Density-matrix bounds for BiH₂⁻ as the orbital space grows

The model geometry is C2v, with these bond lengths in Å: each Bi–H 1.82. Angle: H1–Bi–H2 90°. H(M) is the Coulomb Hamiltonian of 8 electrons in the 4 highest filled orbitals of restricted Hartree–Fock/def2-SVP (core potential on Bi) and the first M − 4 of their MP2 natural virtual orbitals, with 9 inner orbitals (4 a₁, 1 a₂, 2 b₁, 2 b₂) kept full. This finite model is defined by its integrals in double precision, and its lower bounds say nothing about the continuum.

Orbitals (C2v labels; main atomic weights; outer means beyond the valence shells):
1 (a₁): mainly s; Bi 6s 75%, H 1s 24%
2 (b₂): σ(Bi–H); H 1s 60%, Bi 6p 39%
3 (a₁): σ(Bi–H); Bi 6p 53%, H 1s 31%
4 (b₁): Bi 6pπ
5 (b₂): σ*(Bi–H); Bi 6p 59%, H 1s 38%
6 (a₁): σ*(Bi–H); Bi 6p 42%, H 1s 39%, non-valence 11%
7 (b₁), 8 (a₂): outer Bi d
9 (a₁): outer
10 (a₁): outer Bi d
11 (b₁): outer Bi p

E(M) is its lowest singlet eigenvalue, in millihartree (mEh) from the Hartree–Fock determinant Φ, at −214.6892 hartree. How tight are the lower bounds at M = 5, 6, 7, 8, 9, 10 and 11, and does a bound for one space hold in the next?

Energy bounds are rounded outwards (lower ones down, upper ones up), and the tabulated MP2, CCSD and CCSD(T) energies towards E. The gaps and percentages that follow come from the printed numbers, and are rounded up where marked ≤.

⟨H⟩ is linear in the one- and two-electron density matrices (the moments), so its minimum under conditions that every state obeys is a lower bound, here certified in interval arithmetic. The minimizing moments are called the optimum. With annihilators a, occupations n = a†a and their total N, ⟨B†B⟩ ≥ 0 for any linear combination B of monomials aa (D), a†a† (Q) or a†a (G). For aaa (T1) or a†aa (T2), the three-electron terms cancel in ⟨B†B + BB†⟩ ≥ 0. The moments are spin-invariant, and obey the sum rules ⟨X(N − 8)⟩ = ⟨XS_z⟩ = 0 for X = 1 or a†a.

The MP2 occupations of orbitals 5 to 11 are 0.025, 0.023, 0.010, 0.0097, 0.0091, 0.0074, 0.0072. Full CI gives the trial states Ψ, which are numerically exact.
M | determinants | totally symmetric singlet functions | distinct moments | E ≤
5 | C(5,4)² = 25 | 7 | 70 | −9.9730
6 | C(6,4)² = 225 | 37 | 135 | −31.5308
7 | C(7,4)² = 1,225 | 142 | 209 | −40.4272
8 | C(8,4)² = 4,900 | 468 | 319 | −50.6013
9 | C(9,4)² = 15,876 | 1,380 | 498 | −61.293
10 | C(10,4)² = 44,100 | 3,588 | 755 | −70.465
11 | C(11,4)² = 108,900 | 8,356 | 1,075 | −77.570

Lower bounds, each with its gap over the correlation energy −E(M) and its seconds:
M | DQ | DQG | DQG+T1 | DQG+T1+T2
5 | −9.9731 (≤ 0.0011%, 0.01) | −9.9731 (≤ 0.0011%, 0.02) | −9.9731 (≤ 0.0011%, 0.03) | −9.9731 (≤ 0.0011%, 0.07)
6 | −43.90 (39%, 0.02) | −32.320 (2.5%, 0.04) | −31.994 (1.5%, 0.06) | −31.5359 (0.016%, 0.2)
7 | −120.7 (199%, 0.03) | −45.48 (12%, 0.05) | −42.53 (5.2%, 0.1) | −40.4937 (0.16%, 0.6)
8 | −192.0 (279%, 0.05) | −61.34 (21%, 0.08) | −54.20 (7.1%, 0.2) | −50.7579 (0.31%, 1.3)
9 | −259.3 (323%, 0.08) | −74.57 (22%, 0.1) | −66.32 (8.2%, 0.4) | −61.513 (0.36%, 3.3)
10 | −354 (402%, 0.2) | −88.19 (25%, 0.4) | −77.95 (11%, 0.9) | −70.768 (0.43%, 8.3)
11 | −435 (461%, 0.5) | −98.6 (27%, 0.8) | −87.72 (13%, 2.1) | −77.969 (0.51%, 21)
At M = 5 there are only two holes, for which Q is exact.

At M = 6 (moments are uncertified), the DQG optimum violates T1, for example on orbitals 2, 3 [σ(Bi–H)], 4 [Bi 6pπ] and 5, 6 [σ*(Bi–H)]. Take B₁ = a₄↑a₃↓a₂↑, B₂ = a₄↑a₃↑a₂↓, B₃ = a₆↑a₅↓a₄↑ and B₄ = a₆↓a₅↑a₄↑ (braces are anticommutators).
rounded mean of | Ψ | DQG
{B₁†, B₁} = n₂↑n₃↓n₄↑ + (1−n₂↑)(1−n₃↓)(1−n₄↑) = 1 − n₂↑ − n₃↓ − n₄↑ + n₂↑n₃↓ + n₂↑n₄↑ + n₃↓n₄↑ | 0.9717 | 0.9726
{B₂†, B₂} = n₂↓n₃↑n₄↑ + (1−n₂↓)(1−n₃↑)(1−n₄↑) | 0.9717 | 0.9726
{B₃†, B₃} = n₄↑n₅↓n₆↑ + (1−n₄↑)(1−n₅↓)(1−n₆↑) | 0.0077 | 0.0075
{B₄†, B₄} = n₄↑n₅↑n₆↓ + (1−n₄↑)(1−n₅↑)(1−n₆↓) | 0.0077 | 0.0074
{B₁†, B₂} = [n₄↑ + (1−n₄↑)]a†₂↑a†₃↓a₃↑a₂↓ = a†₂↑a†₃↓a₃↑a₂↓ | −0.0070 | −0.0064
{B₁†, B₃} = [n₄↑ + (1−n₄↑)]a†₂↑a†₃↓a₆↑a₅↓ = a†₂↑a†₃↓a₆↑a₅↓ | 0.0594 | 0.0590
{B₁†, B₄} = [n₄↑ + (1−n₄↑)]a†₂↑a†₃↓a₆↓a₅↑ = a†₂↑a†₃↓a₆↓a₅↑ | −0.0589 | −0.0579
{B₂†, B₃} = [n₄↑ + (1−n₄↑)]a†₂↓a†₃↑a₆↑a₅↓ = a†₂↓a†₃↑a₆↑a₅↓ | −0.0589 | −0.0579
{B₂†, B₄} = [n₄↑ + (1−n₄↑)]a†₂↓a†₃↑a₆↓a₅↑ = a†₂↓a†₃↑a₆↓a₅↑ | 0.0594 | 0.0590
{B₃†, B₄} = [n₄↑ + (1−n₄↑)]a†₅↓a†₆↑a₆↓a₅↑ = a†₅↓a†₆↑a₆↓a₅↑ | −0.0074 | −0.0057
For B = B₁ − B₂ − 8B₃ + 8B₄, the last column gives ⟨B†B + BB†⟩ = 0.9726 + 0.9726 + 64×0.0075 + 64×0.0074 + 2×0.0064 − 16×0.0590 − 16×0.0579 − 16×0.0579 − 16×0.0590 + 128×0.0057 = −0.0996, against 0.1046 in Ψ. Alone, this 4×4 block gives E ≥ −32.299, closing 2.7% of the gap.

At M = 6, the DQG optimum violates T2, for example on orbitals 2, 3 [σ(Bi–H)] and 5, 6 [σ*(Bi–H)]. Take B₁ = a†₆↓a₅↑a₃↓ and B₂ = a†₆↓a₆↑a₂↓.
rounded mean of | Ψ | DQG
{B₁†, B₁} = n₃↓n₅↑(1−n₆↓) + (1−n₃↓)(1−n₅↑)n₆↓ = n₆↓ + n₃↓n₅↑ − n₃↓n₆↓ − n₅↑n₆↓ | 0.0110 | 0.0130
{B₂†, B₂} = n₂↓n₆↑(1−n₆↓) + (1−n₂↓)(1−n₆↑)n₆↓ | 0.0077 | 0.0054
{B₁†, B₂} = [(1−n₆↓) + n₆↓]a†₃↓a†₅↑a₆↑a₂↓ = a†₃↓a†₅↑a₆↑a₂↓ | −0.0085 | −0.0089
In the last column the cross term's size exceeds the Cauchy–Schwarz limit √(0.0130×0.0054) = 0.0084. For B = 2B₁ + 3B₂, ⟨B†B + BB†⟩ = 4×0.0130 + 9×0.0054 − 12×0.0089 = −0.0062, against 0.0113 in Ψ. Alone, this 2×2 block gives E ≥ −32.302, closing 2.3% of the gap.

At M = 7, the DQG optimum violates T1, for example on orbitals 3 [σ(Bi–H)], 4 [Bi 6pπ] and 7 [outer Bi d]. Take B₁ = a₇↑a₃↓a₃↑ and B₂ = a₇↑a₄↓a₄↑.
rounded mean of | Ψ | DQG
{B₁†, B₁} = n₃↑n₃↓n₇↑ + (1−n₃↑)(1−n₃↓)(1−n₇↑) = 1 − n₃↑ − n₃↓ − n₇↑ + n₃↑n₃↓ + n₃↑n₇↑ + n₃↓n₇↑ | 0.0121 | 0.0084
{B₂†, B₂} = n₄↑n₄↓n₇↑ + (1−n₄↑)(1−n₄↓)(1−n₇↑) | 0.0023 | 0.0004
{B₁†, B₂} = [n₇↑ + (1−n₇↑)]a†₃↑a†₃↓a₄↓a₄↑ = a†₃↑a†₃↓a₄↓a₄↑ | 0.0041 | 0.0053
In the last column the cross term's size exceeds the Cauchy–Schwarz limit √(0.0084×0.0004) = 0.0018. For B = B₁ − 2B₂, ⟨B†B + BB†⟩ = 0.0084 + 4×0.0004 − 4×0.0053 = −0.0112, against 0.0049 in Ψ. Alone, this 2×2 block gives E ≥ −45.32, closing 3.2% of the gap.

At M = 7, the DQG optimum violates T2, for example on orbitals 3 [σ(Bi–H)], 4 [Bi 6pπ], 6 [σ*(Bi–H)] and 7 [outer Bi d]. Take B₁ = a†₄↓a₄↑a₃↑ and B₂ = a†₆↓a₇↑a₄↑.
rounded mean of | Ψ | DQG
{B₁†, B₁} = n₃↑n₄↑(1−n₄↓) + (1−n₃↑)(1−n₄↑)n₄↓ = n₄↓ + n₃↑n₄↑ − n₃↑n₄↓ − n₄↑n₄↓ | 0.0031 | 0.0049
{B₂†, B₂} = n₄↑(1−n₆↓)n₇↑ + (1−n₄↑)n₆↓(1−n₇↑) | 0.0021 | 0.0007
{B₁†, B₂} = −[n₄↑ + (1−n₄↑)]a†₃↑a†₆↓a₇↑a₄↓ = −a†₃↑a†₆↓a₇↑a₄↓ | −0.0019 | −0.0041
In the last column the cross term's size exceeds the Cauchy–Schwarz limit √(0.0049×0.0007) = 0.0019. For B = B₁ + B₂, ⟨B†B + BB†⟩ = 0.0049 + 0.0007 − 2×0.0041 = −0.0026, against 0.0014 in Ψ. Alone, this 2×2 block gives E ≥ −45.33, closing 3.0% of the gap.

The best bounds enclose the fall in E at each step. The last two columns name the first trial state that lies below the smaller space's lower bound.
step | at least | at most | undercuts DQG | undercuts DQ
5 → 6 | −9.9731 − (−31.5308) = 21.5577 | −9.9730 − (−31.5359) = 21.5629 | M = 6 | M = 6
6 → 7 | −31.5359 − (−40.4272) = 8.8913 | −31.5308 − (−40.4937) = 8.9629 | M = 7 | M = 8
7 → 8 | −40.4937 − (−50.6013) = 10.1076 | −40.4272 − (−50.7579) = 10.3307 | M = 8 | none here
8 → 9 | −50.7579 − (−61.293) = 10.5351 | −50.6013 − (−61.513) = 10.9117 | M = 10 | none here
9 → 10 | −61.513 − (−70.465) = 8.952 | −61.293 − (−70.768) = 9.475 | M = 11 | none here
10 → 11 | −70.768 − (−77.570) = 6.802 | −70.465 − (−77.969) = 7.504 | none here | none here
So a bound does not carry over: the best one for M = 5, 6, 7, 8, 9 or 10 is provably false in the next space.

Floating-point approximations, and the side of E(M) on which the bounds put them:
M | MP2 | CCSD | CCSD(T)
5 | −7.2 above | −9.9731 undecided | −9.9731 undecided
6 | −20.7 above | −31.508 above | −31.5280 above
7 | −28.5 above | −40.15 above | −40.345 above
8 | −37.4 above | −50.08 above | −50.447 above
9 | −45.5 above | −60.59 above | −61.096 above
10 | −54.4 above | −69.40 above | −70.20 above
11 | −60.5 above | −76.28 above | −77.27 above
With all 23 virtual orbitals, MP2 gives −99.1.